The lowest band of a two-dimensional electron in a reversing magnetic field

H = −∂²/∂x² + (−i∂/∂y − A(x))² acts in the continuum plane. The field B = A′ is −2 for x < 0, −1 for 0 < x < 0.5 and 1 for x > 0.5, and A(0) = 0. Enclose E, the bottom of the spectrum.

Bounds are rounded outwards (lower ones down, upper ones up), and the least values of G and the parabolas' minima are rounded down. Gaps come from the printed numbers.

Here A = −2x, −x and x − 1 in turn. For ψ = e^(iky)f(x), the potential for f is (A − k)², with lowest level E(k). The commutator of the two velocities gives H ≥ −B ≥ −1. Dropping the field altogether gives 0.

From above, take f = 21 + 8x − 4x² on −1.5 < x < 3.5, and 0 elsewhere.
x | ∫f² | ∫f′² | ∫Af² | ∫A²f²
−1.5 to 0 | 1359/5 | 312 | 4563/20 | 10287/35
0 to 0.5 | 3859/15 | 56/3 | −8057/120 | 9587/420
0.5 to 3.5 | 5688/5 | 336 | 576 | 5382/7
The best k is ⟨A⟩ ≈ 0.4422, with energy 0.4000 + 0.6514 − 0.1955, so E ≤ 0.856.

At k = 0.3, for any continuous F, expanding ∫(f′ + Ff)² ≥ 0 bounds E(k) by the least of G = F′ − F² + (A − 0.3)².
x | F | G | least
below −0.5 | −0.34 + 1.6x | 1.5744 + 2.288x + 1.44x² | 0.665
−0.5 to −0.25 | −0.42 + 1.44x | 1.3536 + 2.4096x + 1.9264x² | 0.630
−0.25 to 0 | −0.48 + 1.2x | 1.0596 + 2.352x + 2.56x² | 0.631
0 to 0.25 | −0.48 + 0.76x | 0.6196 + 1.3296x + 0.4224x² | 0.619
0.25 to 0.5 | −0.39 + 0.4x | 0.3379 + 0.912x + 0.84x² | 0.618
0.5 to 0.75 | −0.35 + 0.32x | 1.8875 − 2.376x + 0.8976x² | 0.610
0.75 to 1 | −0.53 + 0.56x | 1.9691 − 2.0064x + 0.6864x² | 0.649
1 to 1.25 | −0.65 + 0.68x | 1.9475 − 1.716x + 0.5376x² | 0.642
1.25 to 1.5 | −0.7 + 0.72x | 1.92 − 1.592x + 0.4816x² | 0.615
1.5 to 1.75 | −0.76 + 0.76x | 1.8724 − 1.4448x + 0.4224x² | 0.636
1.75 to 2 | −0.76 + 0.76x | 1.8724 − 1.4448x + 0.4224x² | 0.637
2 to 2.25 | −0.68 + 0.72x | 1.9476 − 1.6208x + 0.4816x² | 0.632
2.25 to 2.5 | −0.41 + 0.6x | 2.1219 − 2.108x + 0.64x² | 0.618
above 2.5 | −1.41 + x | 0.7019 + 0.22x | 1.251
So E(0.3) ≥ 0.610, against an uncertified estimate of 0.743.

Outside −4.5 ≤ k ≤ 4, |A − k| ≥ 4 for 0 ≤ x ≤ 0.5. Any zero of A − k then has 2.5 magnetic lengths of uniform field on each side. Cut out with Neumann ends, that oscillator starts above 0.98|B|, and the potential is higher everywhere else, so E(k) ≥ 0.98. In between, E(k) − k² is a minimum of functions linear in k, so it's concave and lies above its chords. Fine step potentials bound E(k) at each node:
k | E(k) ≥ | parabola below E back to the last node (rounded) | its minimum
−4.5 | 20.425 | – | –
0 | 0.795 | k² + 0.1378k + 0.7950 | 0.790 at −0.07
0.3 | 0.742 | k² − 0.4767k + 0.7950 | 0.738 at 0.24
0.4 | 0.748 | k² − 0.6400k + 0.8440 | 0.741 at 0.32
0.6 | 0.785 | k² − 0.8150k + 0.9140 | 0.747 at 0.41
1 | 0.905 | k² − 1.3000k + 1.2050 | 0.782 at 0.65
1.7 | 0.995 | k² − 2.5714k + 2.4764 | 0.823 at 1.29
2.5 | 0.999 | k² − 4.1950k + 5.2365 | 0.836 at 2.10
3.2 | 0.999 | k² − 5.7000k + 8.9990 | 0.876 at 2.85
4 | 0.999 | k² − 7.2000k + 13.7990 | 0.839 at 3.60
The weakest stretch, 0 to 0.3, gives E ≥ 0.738.

Finite elements at k = 0.296 give E ≤ 0.74294. Adding nodes where the bound is weakest, with each E(k) bounded to five places:
nodes | weakest k | lower | gap/max abs(B) | seconds
2 | 0.89 | −8.7 | 4.7 | 0.8
4 | 0.02 | −0.05 | 0.40 | 1
7 | 0.44 | 0.59 | 0.076 | 2
11 | 0.32 | 0.74239 | 2.8e-4 | 3
13 | 0.29 | 0.74282 | 6.0e-5 | 4
With 13 nodes, the parabolas stay above the unrounded upper bound outside [0.28, 0.32], so any minimizing k lies there.

At k = 0.296, ⟨x⟩ ≈ 0.91, ⟨(A − k)²⟩ ≈ 0.355 and E″ ≈ 1.1, and the regions hold 0.1456, 0.1745 and 0.6799 of the state (uncertified). The band dips at least 0.257 below the bulk Landau level 1.